The 3dσ level of FO¹⁶⁺ at R = 0.8 bohr

An electron in ℝ³ has H = −½Δ − 9/r_A − 8/r_B in atomic units, with A and B fixed 0.8 apart. In ξ = (r_A+r_B)/0.8 and η = (r_B−r_A)/0.8, 3dσ has axial angular momentum m = 0, no node in ξ and 2 nodes in η. We enclose the 3dσ eigenvalue E.

Bounds are rounded outwards (lower ones down, upper ones up). Gaps and percentages come from the printed numbers, unless stated otherwise.

At R = 0 the level is the 3d state of charge 17, at −289/18. 1sσ, 2pσ and 3dσ never cross, so at large R they end at −81/2 (n = 1 on A), −32 (n = 1 on B) and −81/8 (n = 2 on A), 3dσ with parabolic numbers n₁ = 0, n₂ = 1.

With E = −(25/8)p², 2r_Ar_B(H−E) splits into
X = −∂(ξ²−1)∂ + p²(ξ²−1) − 13.6ξ on ξ > 1 and Y = −∂(1−η²)∂ + p²(1−η²) − 0.8η on |η| < 1.
Let α be X's lowest eigenvalue, and β Y's third. Both grow with p, and they cancel at the p of 3dσ. So any p and λ with α ≥ λ ≥ −β prove E ≥ −(25/8)p², and the reverse inequalities prove the reverse.

For a lower bound take p = 2.69 and λ = −10, and put ν = 13.6/2p = 680/269 and x = 5.38(ξ−1). Expand in Laguerre functions, f = e^(−x/2) Σ cₖLₖ(x). X is the diagonal 10.76(k+1/2) − ν(ν−1) − 13.6, plus D†D with D = x d/dx + x/2 − 411/269. D†D is a sum of squares that link neighbouring k. Dropping the squares that reach k ≥ 2 can only lower X + 10. It leaves a diagonal tail ≥ 19.4 and this form, exact in the proof and rounded here:
−2.082c₀² + 8.678c₁² + (1.528c₀ + c₁)².
Gaussian elimination, here and below on the exact form, gives the pivots 0.252 (c₀), 0.418 (c₁). Each negative one counts an eigenvalue under λ, and with no negative pivot, α ≥ −10.

On series Σ (2l+1)uₗPₗ(η) of Legendre polynomials, Y − 10 has the form Σ [(2l+1)(l²+l−10.8)uₗ² + 0.8(l+1)(uₗ−uₗ₊₁)² + 7.2361(l+1)(l+2)(uₗ−uₗ₊₂)²/(2l+3)]. Dropping the squares that reach l ≥ 6 leaves a tail ≥ 31.2 and this symmetric 6×6 band matrix:
l | diagonal | to l+1 | to l+2 | pivot
0 | −5.176 | −0.8 | −4.824 | −5.18
1 | −15.32 | −1.6 | −8.683 | −15.2
2 | −2.771 | −2.4 | −12.40 | 1.77
3 | 38.76 | −3.2 | −16.08 | 41.7
4 | 102.4 | −4 | – | 9.02
5 | 231.3 | – | – | 213
With 2 negative pivots, β ≥ 10 and E ≥ −(25/8)(2.69)² ≥ −22.62.

For an upper bound keep every square, but set the coefficients with k ≥ 2 or l ≥ 6 to zero, which can only raise α and β. At p = 2.67, λ = −10.02 and ν = 680/267, X + 10.02 gives
−2.179c₀² + 8.501c₁² + (1.547c₀ + c₁)² + (0.5468c₁)²,
which is about −0.31 at (c₀, c₁) = (5, −1), so α < −10.02. Y − 10.02 gives Σ [(2l+1)(l²+l−10.82)uₗ² + 0.8(l+1)(uₗ−uₗ₊₁)² + 7.1289(l+1)(l+2)(uₗ−uₗ₊₂)²/(2l+3)]:
l | diagonal | to l+1 | to l+2 | pivot
0 | −5.267 | −0.8 | −4.753 | −5.27
1 | −15.51 | −1.6 | −8.555 | −15.4
2 | −3.126 | −2.4 | −12.22 | 1.21
3 | 38.26 | −3.2 | −15.84 | 40.0
4 | 121.5 | −4 | – | −14.4
5 | 258.7 | – | – | 264
With 3 negative pivots, β < 10.02 and E < −22.27.

Keeping N Laguerre and L Legendre terms, and tuning p, gives these bounds on E. The spreads are the distances between the two bounds on α, and on β, at the true p.
N | L | α spread | β spread | lower | upper | gap/(−E) | time
0 | 0 | – | – | −65.2 | none | – | 8 ms
2 | 4 | 0.007 | 2 | −27.3 | −21.8 | 25% | 7 ms
2 | 6 | 0.007 | 0.04 | −22.53 | −22.40 | 0.58% | 9 ms
3 | 8 | 1×10⁻⁵ | 9×10⁻⁵ | −22.41619 | −22.41592 | 0.0012% | 8 ms
4 | 10 | 1×10⁻⁷ | 7×10⁻⁸ | −22.41593607 | −22.41593558 | 2.2×10⁻⁶% | 7 ms
The first row, with no squares, solves 2p + 6.8/p − 46.24/p² = 8.4. With long cuts but one whole group of squares omitted, the bound is −53.3 without p²(1−η²) (138% too low), −26.6 without D†D (19% too low) and −24.4 without 0.8(1−η) (8.9% too low).

Uncertified, the eigenfunctions of X and Y for 3dσ have ⟨ξ⟩ = 1.254, ⟨ξ²⟩ = 1.632, ⟨η⟩ = 0.030 and ⟨η²⟩ = 0.355. So ⟨1/r_A⟩ = (5/2)(1.254 + 0.030)/(1.632 − 0.355) = 2.51, ⟨1/r_B⟩ = (5/2)(1.254 − 0.030)/(1.632 − 0.355) = 2.40. Their unrounded values give ⟨−½Δ⟩ = 19.4 and, by the virial theorem, dE/dR = 3.8.

Changing B's charge at R = 0.8, cuts that reach a gap of 0.01% before rounding give:
Z_B | p | N | L | E
0 | 1.2 | 3 | 7 | [−4.5004, −4.4999]
2 | 1.6 | 3 | 8 | [−7.9881, −7.9879]
4 | 2.0 | 3 | 8 | [−12.788, −12.787]
6 | 2.4 | 3 | 7 | [−17.687, −17.685]
8 | 2.7 | 3 | 7 | [−22.417, −22.415]